NO¹⁴⁺ at a bond length of 1.5, 2pσ state: a lower bound for an excited state, by cutting at its nodes

An electron moves around two fixed nuclei on the z axis: A, of charge 8, at z = −0.75, and B, of charge 7, at z = 0.75. Its distances are a from A and b from B. In atomic units, without the constant Coulomb energy between A and B,
  H = −∇²/2 + V, with V = −8/a − 7/b.
Use the prolate spheroidal coordinates λ = 2(a + b)/3 and μ = 2(a − b)/3, and let p = λ² − μ², so that λ ≥ 1, −1 ≤ μ ≤ 1 and V = 4μ/(3p) − 20λ/p. The eigenfunctions with angular momentum 0 about the axis can be taken to be a function of λ times a function of μ. E is the energy of the one with no nodes in λ and one node in μ, named here by its united-atom limit. Numerically, E ≈ −29.8460 (computed). The task is to prove E ≥ −29.9 without a basis set.

On functions of λ and μ, 1.125p(H + 29.9) acts as the sum of
  L = −(λ² − 1)∂²/∂λ² − 2λ∂/∂λ + 33.6375λ² − 22.5λ and
  M = −(1 − μ²)∂²/∂μ² + 2μ∂/∂μ + 1.5μ − 33.6375μ².
Let F be L's eigenvalue with no nodes, and G be M's with one node. If −29.9 is replaced by a higher energy, F + G falls, because p > 0, and it vanishes at E. So the claim is that F + G ≥ 0. Numerically F ≈ 21.7595 and G ≈ −21.7364, so the two lower bounds can afford to lose 0.0231 between them.

To bound an eigenvalue with n nodes, cut the range at any n points. Vanishing there is n conditions, so by the min–max principle the eigenvalue is at least the lowest of the pieces' own lowest eigenvalues, for functions that vanish at the cuts. Nothing is lost if the cuts are at the true nodes. By Barta's inequality, a piece's lowest eigenvalue is at least the infimum of w = Lφ/φ, or Mφ/φ, for any smooth φ that is positive inside it. Take φ to be exp(−S) times a factor that vanishes at the cuts, with separate coefficients in S on each piece. Each round works on one variable, and first tries moving its cuts, if any are free to move. If there are none, or that wins back too little of the loss, it adds a term instead. The terms to try are drawn at random from a short list, with some constants sized from the computed mean of λ. They are judged by the total over the pieces, since moving the cuts can share out a gain. Optimized values are only computed. The losses come from the printed numbers, as does the final percentage, which is rounded up.

λ needs no cut.
On λ ≥ 1, with φ = exp(−αλ),
  w = −α²(λ² − 1) + (2α − 22.5)λ + 33.6375λ².
The best choice is α ≈ 5.31, for which inf w ≈ 21.712.

First cut μ at the node of the united atom's spherical harmonic, μ = 0.
On −1 ≤ μ ≤ 0, with φ = −μ exp(−αμ),
  w = 2α(1 − μ²)/μ + 2 − α²(1 − μ²) + (1.5 − 2α)μ − 33.6375μ².
The best choice is α ≈ 0.000, for which inf w ≈ −33.1.
On 0 ≤ μ ≤ 1, with φ = μ exp(−αμ),
  w = 2α(1 − μ²)/μ + 2 − α²(1 − μ²) + (1.5 − 2α)μ − 33.6375μ².
The best choice is α ≈ 0.000, for which inf w ≈ −30.1.

Round 1. The bounds lose 0.048 on F and 11 on G, so work on G. An attempt to move the cut gains little. The piece whose bound is furthest below its own computed level is −1 ≤ μ ≤ 0, where the best S is about 0, for which w is −33, −16, −7, −1 and 0 at μ = −1, −0.7, −0.5, −0.3 and −0.2. Try another term in S:
  term | inf w on each piece
  μ² | −24.95, −22.21
  1/(2 − μ) | −24.63, −23.11
  1/(2 + μ) | −25.87, −21.89
  ln(1 + μ²) | −24.71, −22.03
  μ⁶ | −27.18, −24.40
Keep ln(1 + μ²), which has the highest total, so that S = αμ + β ln(1 + μ²).

Round 2. The bounds lose 0.048 on F and 3.0 on G, so work on G. An attempt to move the cut stalls far from equal bounds. The piece whose bound is furthest below its own computed level is 0 ≤ μ ≤ 1, where the best S is about 4.95μ − 9 ln(1 + μ²), for which w is 36.7, −13.1, −20.4, −22.0 and −21.6 at μ = 0.1, 0.3, 0.5, 0.7 and 0.9. Try another term in S:
  term | inf w on each piece
  μ⁶ | −24.46, −21.75
  μ⁴ | −24.45, −21.74
  μ³ | −24.46, −21.74
  ln(2 − μ) | −24.47, −21.74
Keep μ⁴, which has the highest total, so that S = αμ + β ln(1 + μ²) + γμ⁴.

Round 3. The bounds lose 0.048 on F and 2.7 on G, so work on G. The lowest piece is −1 ≤ μ ≤ 0. A piece's level rises as it shrinks, so adjust the cut numerically, towards equal bounds. Rounded, the new cut is at μ = −0.72, and inf w on the pieces is −21.765 and −21.770.

Round 4. The bounds lose 0.048 on F and 0.034 on G, so work on F. The best S is about 5.314λ, for which w is 21.746, 21.717, 22.024, 25.086 and 40.200 at λ = 1.02, 1.13, 1.34, 1.89 and 2.95. Try another term in S:
  term | inf w
  1/(1 + λ) | 21.7578
  λ³ | not tried, as it would send w to −∞ for large λ
  ln(2 + λ) | 21.7435
  1/(2 + λ) | 21.7595
Keep 1/(2 + λ), so that S = αλ + β/(2 + λ).

Round 5. The bounds lose almost nothing on F and 0.034 on G, so work on G. An attempt to move the cut gains little. The piece whose bound is furthest below its own computed level is −0.72 ≤ μ ≤ 1, where the best S is about −1.4022μ − 2.964 ln(1 + μ²) − 0.059μ⁴, for which w is −10.508, −7.983, −13.969, −20.826 and −21.766 at μ = −0.6, −0.3, 0.1, 0.5 and 0.9. Try another term in S:
  term | inf w on each piece
  ln(2 + μ) | −21.7598, −21.7694
  μ³ | −21.7579, −21.7510
  μ⁶ | −21.7583, −21.7588
  1/(2 − μ) | −21.7579, −21.7649
  μ² | −21.7579, −21.7560
Keep μ³, which has the highest total, so that S = αμ + β ln(1 + μ²) + γμ⁴ + δμ³.

Round 6. The bounds lose almost nothing on F and 0.022 on G, so work on G. The lowest piece is −1 ≤ μ ≤ −0.72. A piece's level rises as it shrinks, so adjust the cut numerically, towards equal bounds. Rounded, the new cut is at μ = −0.7203, and inf w on the pieces is −21.7505 and −21.7510.

The bounds are now about 21.7595 and −21.7510, whose sum is safely positive. So it is enough to prove F ≥ 21.755 and G ≥ −21.755. On each piece, try subsets of the terms, and keep the fewest that leave room for rounding. Round their coefficients one at a time, optimizing the rest again. With these rounded coefficients, each piece's inequality is one for a polynomial on an interval, and is proved by Bernstein subdivision:
  λ ≥ 1: φ = exp(−S) with S = 5.689λ + 3.4/(2 + λ) gives w ≥ 21.755
  −1 ≤ μ ≤ −0.7203: φ = (−0.7203 − μ) exp(−S) with S = −7.682μ − 7.4 ln(1 + μ²) + 0.65μ⁴ + 2μ³ gives w ≥ −21.755
  −0.7203 ≤ μ ≤ 1: φ = (0.7203 + μ) exp(−S) with S = −1.85μ − 2.8 ln(1 + μ²) − 0.216μ⁴ + 0.3μ³ gives w ≥ −21.755
Hence F + G ≥ 0, and E ≥ −29.9, which is within 0.19% of the computed E.